Quenched free energy of a disordered copolymer at an interface

A directed polymer runs through four layers, and at each step stays, with weight x, or moves to an adjacent one. The new monomer gains the weight u in the first two layers or v in the last two. Steps are independently of type A with (u, v) = (1, 5) or B with (u, v) = (5, 1), equally likely, and x = 2 throughout. Bound γ = lim ⟨ln Z⟩/N = −βf per step.

Bounds are rounded outwards (lower ones down, upper ones up), as are the least and greatest ratios below. Gaps come from the printed numbers.

The state is the layer. From the old state (row) to the new (column), the transfer matrices are A = [2 1 0 0; 1 2 5 0; 0 1 10 5; 0 0 5 10] and B = [10 5 0 0; 5 10 1 0; 0 5 2 1; 0 0 1 2].

By Jensen, averaging Z itself bounds γ from above: (1/2)A + (1/2)B = [6 3 0 0; 3 6 3 0; 0 3 6 3; 0 0 3 6] has the characteristic polynomial λ⁴ − 24λ³ + 189λ² − 540λ + 405 and top eigenvalue (15 + 3√5)/2 ≈ 10.8541, so γ ≤ 2.3846. Multiplying each type's matrix by some c > 0 only adds ⟨ln c⟩ to γ, but can improve this annealed bound (Morita). Here that gains nothing. Such weights on runs of 2, 3 and 4 steps give 2.3549, 2.3495 and 2.34779. From below, ln Z is convex in the entries' logarithms, so each entry may be replaced by its geometric mean: [4.4721 2.2361 0 0; 2.2361 4.4721 2.2361 0; 0 2.2361 4.4721 2.2361; 0 0 2.2361 4.4721] has eigenvalue 8.0902, and γ ≥ 2.0906.

End the product of matrices with the column e = (1, 1, 4, 1), which doesn't change γ. A step M after the k steps W multiplies Z by a weighted mean of the ratios of WMe's components to We's, whatever came earlier. So the mean logarithms of the least and greatest ratio bound γ.
k = 0: Ae = (3, 23, 46, 30): 3 to 30; Be = (15, 19, 14, 6): 7/2 to 19. So (1/2) ln 3 + (1/2) ln(7/2) ≤ γ ≤ (1/2) ln 30 + (1/2) ln 19, or 1.175 ≤ γ ≤ 3.173.
k = 1: AAe = (29, 279, 633, 530): 29/3 to 53/3; ABe = (49, 123, 189, 130): 189/46 to 49/3; BAe = (145, 291, 237, 106): 29/3 to 53/3; BBe = (245, 279, 129, 26): 13/3 to 49/3. So (1/2) ln(29/3) + (1/4) ln(189/46) + (1/4) ln(13/3) ≤ γ ≤ (1/2) ln(53/3) + (1/2) ln(49/3), or 1.854 ≤ γ ≤ 2.833.
k = 2: AAAe = (337, 3752, 9259, 8465): 337/29 to 15.972; AABe = (221, 1240, 2663, 2245): 4.206 to 221/29; ABAe = (581, 1912, 3191, 2245): 83/7 to 449/26; ABBe = (769, 1448, 1699, 905): 181/26 to 769/49; BAAe = (1685, 3568, 3191, 1693): 337/29 to 15.972; BABe = (1105, 1664, 1123, 449): 449/106 to 221/29; BBAe = (2905, 3872, 2035, 449): 83/7 to 449/26; BBBe = (3845, 4144, 1679, 181): 181/26 to 769/49. The unrounded ratios give 2.076 ≤ γ ≤ 2.601.
k = 3: AAAAe = (4426, 54136, 138667, 130945): 13.133 to 15.469; AAABe = (1682, 16016, 39095, 35765): 4.222 to 4.992; AABAe = (3074, 20360, 45047, 38405): 13.909 to 17.107; AABBe = (2986, 12160, 22963, 17545): 7.815 to 13.512; ABAAe = (6938, 24776, 43943, 32885): 11.941 to 14.649; ABABe = (3874, 10048, 15139, 10105): 4.501 to 6.668; ABBAe = (9682, 20824, 26467, 14665): 12.590 to 16.205; ABBBe = (11834, 20528, 21839, 10205): 11.276 to 15.389; BAAAe = (22130, 48464, 45743, 26189): 13.133 to 15.469; BAABe = (8410, 16168, 13771, 7153): 4.225 to 4.992; BABAe = (15370, 25216, 18187, 7681): 13.909 to 17.107; BABBe = (14930, 20024, 11543, 3509): 7.815 to 13.512; BBAAe = (34690, 47296, 25915, 6577): 11.941 to 14.649; BBABe = (19370, 23288, 11015, 2021): 4.501 to 6.668; BBBAe = (48410, 55280, 23879, 2933): 12.590 to 16.205; BBBBe = (59170, 62344, 24259, 2041): 11.276 to 15.389. The unrounded ratios give 2.205 ≤ γ ≤ 2.487.

Gaps are relative to the plain annealed bound's excess over the last row's midpoint, 0.0375.
k | sequences | γ ≥ | γ ≤ | gap | time
3 | 16 | 2.205 | 2.487 | 752% | <0.01 s
4 | 32 | 2.270 | 2.424 | 411% | <0.01 s
5 | 64 | 2.305 | 2.389 | 224% | <0.01 s
6 | 128 | 2.324 | 2.370 | 123% | <0.01 s
7 | 256 | 2.334 | 2.360 | 69% | <0.01 s
8 | 512 | 2.340 | 2.354 | 37% | <0.01 s
10 | 2,048 | 2.3451 | 2.3491 | 11% | 0.01 s
12 | 8,192 | 2.3464 | 2.3477 | 3.5% | 0.05 s
14 | 32,768 | 2.34689 | 2.34724 | 0.93% | 0.2 s
16 | 131,072 | 2.34701 | 2.34712 | 0.29% | 0.8 s
18 | 524,288 | 2.347053 | 2.347084 | 0.083% | 3 s

The periodic chain AB = [25 20 1 0; 20 50 12 5; 5 60 26 20; 0 25 20 25] grows at 2.1948 per step, below γ. Long pure stretches, with eigenvalues 15.1942 and 15.1942, give 2.7209, above γ.